A quantum dot of 20 unit cubes in three layers

Layer 1:
· A · ·
B C · ·
D E F ·

Layer 2:
G H I ·
J K L M
N O · ·

Layer 3:
· · · ·
P Q R ·
S T · ·

Layers are stacked along z, with x to the right and y up the page. Bound the lowest eigenvalue λ of the continuum −∇² in the union of A to T, with ψ = 0 on its surface. How is the kinetic energy shared between the directions?

Bounds, including the ranges in percent, are rounded outwards (lower ones down, upper ones up). Gaps and those ranges come from the printed bounds.

Enlarging the dot lowers λ, so the enclosing 4×3×3 box gives λ ≥ π²(1/16 + 1/9 + 1/9) ≥ 2.810. The ball of the same volume 20, with a radius just under 1.6839, lies lower too (Faber–Krahn), so λ ≥ π²/1.6839² ≥ 3.480. Along a wall-to-wall chord of length ℓ, the kinetic energy is at least π²/ℓ² per unit probability. Summed over the axis-parallel chords through a point, 1/ℓ² is 1/16 + 1/9 + 1/9 = 41/144 in J and K; 1/9 + 1/9 + 1/9 = 1/3 in E; 1/9 + 1/9 + 1/4 = 17/36 in C, D, H, N, O, P and Q; 1/16 + 1/4 + 1/4 = 9/16 in L; 1/9 + 1/4 + 1/4 = 11/18 in B, S and T; 1/9 + 1/9 + 1 = 11/9 in G; and no less in A, F, I, M and R. So λ ≥ 41π²/144 ≥ 2.810.

A plane section, which costs at least its own lowest level (certified separately), can replace two of the chords. Each cube then pays for its section and for the chord normal to it.

normal | sections and their lower bounds | a cheapest cube | λ ≥
x | ACEHKOQT 2.72; BDGJNPS 3.26; ILR 9.58; F, M 19.73 | K: 2.72 + π²/16 | 3.33
y | BCJKLMPQR 2.69; DEFNOST 3.47; AGHI 8.10 | C: 2.69 + π²/9 | 3.78
z | GHIJKLMNO 2.69; ABCDEF 4.47; PQRST 4.69 | J: 2.69 + π²/9 | 3.78

The inscribed 2×2×3 box BCDEJKNOPQST gives λ ≤ 11π²/18 ≤ 6.032. A better trial state mixes the normalized ground states of four boxes, each extended by zero: u₁ on BCDEJKNOPQST (2×2×3, level 6.032), u₂ on ACEHKO (1×3×2, level 13.44), u₃ on GHIJKL (3×2×1, level 13.44) and u₄ on JKLPQR (3×1×2, level 13.44). Where they overlap, (∫uᵢuⱼ, ∫∇uᵢ·∇uⱼ) is (0.394, 1.84) for u₁u₂ and u₁u₄; (0.184, −0.0506) for u₁u₃; (0.348, 1.63) for u₂u₃; (0.163, −0.0447) for u₂u₄; (0.360, 2.18) for u₃u₄. These are rounded to the safe side, and ψ = 10u₁ + u₂ + 2u₃ + u₄ has ∫ψ² ≥ 132.278 and ∫|∇ψ|² ≤ 770.5666, so λ ≤ 5.826.

Hersch's method gives each shared face its own number p, and adds p∫ψ² over that face to the energy on one side and −p∫ψ² on the other, which changes nothing in total. Each cube then separates into intervals with these Robin coefficients at their ends (∞ at walls), and λ is at least the lowest cube's level. The table gives each interval's two coefficients and its ground state, with rounded constants and coordinates measured within the cube, and adds up the exact levels, each rounded down.

cube | x ends: ground state | y | z | level ≥
A | (∞, ∞): sin(πx) | (−1.6, ∞): sinh(1.43(1−y)) | (∞, −1.8): sinh(1.68z) | 9.86 − 2.04 − 2.82 = 5.00
B | (∞, −0.5): sin(1.17x) | (0.4, ∞): sin(1.79(1−y)) | (∞, −0.8): sin(0.759z) | 1.35 + 3.20 + 0.57 = 5.12
C | (0.5, ∞): sin(1.84(1−x)) | (0.3, 1.6): cos(1.18y − 0.25) | (∞, −0.9): sin(0.542z) | 3.37 + 1.39 + 0.29 = 5.05
D | (∞, 0): sin(πx/2) | (∞, −0.4): sin(1.26y) | (∞, −0.6): sin(1.05z) | 2.46 + 1.59 + 1.10 = 5.15
E | (0, 3.8): cos(1.25x) | (∞, −0.3): sin(1.35y) | (∞, −0.4): sin(1.26z) | 1.56 + 1.82 + 1.59 = 4.97
F | (−3.8, ∞): sinh(3.80(1−x)) | (∞, ∞): sin(πy) | (∞, ∞): sin(πz) | −14.42 + 9.86 + 9.86 = 5.30
G | (∞, −0.9): sin(0.542x) | (−2.3, ∞): sinh(2.25(1−y)) | (∞, ∞): sin(πz) | 0.29 − 5.06 + 9.86 = 5.09
H | (0.9, 1.6): cos(1.41x − 0.57) | (−1.6, ∞): sinh(1.43(1−y)) | (1.8, ∞): sin(2.25(1−z)) | 1.99 − 2.04 + 5.04 = 4.99
I | (−1.6, ∞): sinh(1.43(1−x)) | (−1.8, ∞): sinh(1.68(1−y)) | (∞, ∞): sin(πz) | −2.04 − 2.82 + 9.86 = 5.00
J | (∞, −0.3): sin(1.35x) | (0.3, 2.3): sin(1.29(1−y) + 0.51) | (0.8, 0.9): cos(1.22z − 0.58) | 1.82 + 1.66 + 1.48 = 4.96
K | (0.3, 2.2): sin(1.28(1−x) + 0.53) | (0.5, 1.6): cos(1.27y − 0.37) | (0.9, 1.1): cos(1.30z − 0.60) | 1.62 + 1.62 + 1.70 = 4.94
L | (−2.2, 3.8): sinh(2.19(1−x) + 0.65) | (∞, 1.8): sin(2.25y) | (∞, 1.6): sin(2.20z) | −4.78 + 5.04 + 4.83 = 5.09
M | (−3.8, ∞): sinh(3.80(1−x)) | (∞, ∞): sin(πy) | (∞, ∞): sin(πz) | −14.42 + 9.86 + 9.86 = 5.30
N | (∞, −0.2): sin(1.43x) | (∞, −0.3): sin(1.35y) | (0.6, 0.6): cos(1.04z − 0.52) | 2.05 + 1.82 + 1.08 = 4.95
O | (0.2, ∞): sin(1.69(1−x)) | (∞, −0.5): sin(1.17y) | (0.4, 0.5): cos(0.914z − 0.41) | 2.85 + 1.35 + 0.83 = 5.03
P | (∞, −0.3): sin(1.35x) | (0.2, ∞): sin(1.69(1−y)) | (−0.9, ∞): sin(0.542(1−z)) | 1.82 + 2.85 + 0.29 = 4.96
Q | (0.3, 1.8): cos(1.22x − 0.24) | (0.8, ∞): sin(1.96(1−y)) | (−1.1, ∞): sinh(0.553(1−z)) | 1.48 + 3.83 − 0.31 = 5.00
R | (−1.8, ∞): sinh(1.68(1−x)) | (∞, ∞): sin(πy) | (−1.6, ∞): sinh(1.43(1−z)) | −2.82 + 9.86 − 2.04 = 5.00
S | (∞, −0.3): sin(1.35x) | (∞, −0.2): sin(1.43y) | (−0.6, ∞): sin(1.05(1−z)) | 1.82 + 2.05 + 1.10 = 4.97
T | (0.3, ∞): sin(1.74(1−x)) | (∞, −0.8): sin(0.759y) | (−0.5, ∞): sin(1.17(1−z)) | 3.03 + 0.57 + 1.35 = 4.95

Hence λ ≥ 4.94, set by K, which beats the planes' 3.78. Subdividing tightens this. Each row below uses the optimal p on its grid for the lower bound, and Rayleigh–Ritz with piecewise triquadratic functions for the upper one. Graded parts grow as 1:3:5 from both ends.

parts per side | numbers p | functions | lower | upper | gap/upper | time
1 | 32 | 69 | 5.00 | 5.48 | 8.8% | 20 ms
2 equal | 368 | 875 | 5.13 | 5.40 | 5.0% | 80 ms
4 equal | 3392 | 8535 | 5.24 | 5.38 | 2.6% | 1.2 s
4 graded | 3392 | 8535 | 5.279 | 5.365 | 1.6% | 1.4 s
6 graded | 11952 | 30659 | 5.315 | 5.360 | 0.84% | 14 s

Let T be the ground state's kinetic energy along one axis. Multiplying that term by t is the same as dividing lengths along the axis by √t, and the new level is at most 5.360 + (t − 1)T.

axis | t | lower | upper | hence
x | 0.64 | 4.512 | 4.581 | T ≤ 2.36
x | 1.44 | 6.15 | 6.27 | T ≥ 1.79
y | 0.64 | 4.584 | 4.653 | T ≤ 2.16
y | 1.44 | 6.05 | 6.17 | T ≥ 1.56
z | 0.64 | 4.745 | 4.837 | T ≤ 1.71
z | 1.44 | 5.853 | 5.934 | T ≥ 1.12

With 5.315 ≤ λ ≤ 5.360, T is 33% to 45% of λ along x (the best trial state has 39.5%), 29% to 41% of λ along y (the best trial state has 35.2%) and 20% to 33% of λ along z (the best trial state has 25.3%).